Frustrating spins 1/2 on a triangle of triangles

All 9 sites have spin s = 1/2. H = Σ J Sᵢ·Sⱼ over 12 bonds:
J = 1 on 1–2, 2–3, 4–5, 5–6, 7–8, 8–9
J = −1 on 1–9, 3–4, 6–7
J = x on 1–3, 4–6, 7–9
As x rises from 0, bound the first point x* at which the ground state's total spin changes.

Bounds are rounded outwards (lower ones down, upper ones up), and the intercepts and slopes of the states' lines are rounded up. Percentages come from the printed bounds.

Write H = A + xB. For x ≤ 0, Lieb–Mattis applies to the sublattices {1,3,4,6,7,9} and {2,5,8}, of spins 6×1/2 = 3 and 3×1/2 = 3/2, so S = 3/2. Let E be the lowest energy with S = 3/2, and F that of the other 4 sectors. Certified diagonalization (<0.1 s) gives, at x = 0:
S | multiplets | energy ≥ | slope ⟨B⟩ ≤
1/2 | 42 | −3.066 | 0.453
3/2 | 48 | −3.467 | 0.739
5/2 | 27 | −2.165 | 0.742
7/2 | 8 | −0.751 | 0.751
9/2 | 1 | 0.749 | 0.751

Split B into solvable pieces:
  S₁·S₃ ≥ −(1/2)×(1/2 + 1) = −0.75; likewise S₄·S₆ and S₇·S₉
So B ≥ −3×0.75 = −2.25. By Weyl, F ≥ −3.066 − 2.25x while E's state at x = 0 gives E ≤ −3.466 + 0.739x, so x* ≥ 0.4/2.989 ≥ 0.133.

E and F are concave, so they lie above their chords and below their states' lines ⟨A⟩ + x⟨B⟩. The spin holds while one of E's lines is under F's chords, and has changed once one of F's lines is under E's chords. A coarse scan first finds the spin changed at x = 1, so start there.
x = 1: E ≥ −2.753 with line −3.336 + 0.585x, and F ≥ −2.884 (S = 1/2) with line −2.658 − 0.225x.
  −3.466 + 0.739x minus F's chord is −0.4 at 0 and 0.157 at 1, so x* ≥ 1×0.4/0.557 ≥ 0.71.
  −2.658 − 0.225x minus E's chord is 0.809 at 0 and −0.13 at 1, so x* ≤ 1×0.809/0.939 ≤ 0.87.
x = 0.8: E ≥ −2.885 with line −3.443 + 0.699x, and F ≥ −2.867 (S = 1/2) with line −2.872 + 0.007x.
  [0, 0.8] is safe: at worst, at 0.8, −2.883 < −2.867.
  −3.443 + 0.699x minus F's chord is −0.0168 at 0.8 and 0.14 at 1, so x* ≥ 0.8 + 0.2×0.0168/0.1568 ≥ 0.8214.
  −2.872 + 0.007x minus E's chord is 0.0186 at 0.8 and −0.112 at 1, so x* ≤ 0.8 + 0.2×0.0186/0.1306 ≤ 0.8285.
x = 0.83: E ≥ −2.8636 with line −3.4381 + 0.6923x, and F ≥ −2.8671 (S = 1/2) with line −2.8543 − 0.0152x.
  −3.4381 + 0.6923x minus F's chord is −0.01726 at 0.8 and 0.003609 at 0.83, so x* ≥ 0.8 + 0.03×0.01726/0.020869 ≥ 0.8248.
  −2.8543 − 0.0152x minus E's chord is 0.01854 at 0.8 and −0.003316 at 0.83, so x* ≤ 0.8 + 0.03×0.01854/0.021856 ≤ 0.8255.

So 0.8248 ≤ x* ≤ 0.8255. The width is 0.085% of the lower end, and Weyl's bound reached 16% of that end. To first order in x, S = 1/2 would cross at (−3.066 + 3.467)/(0.739 − 0.453) ≈ 1.40. Classical spins start to cant near 0.500. Further diagonalization finds a ground state with S = 1/2 at x = 0.828, 1, 1.5, 2, 3, 5 and 10.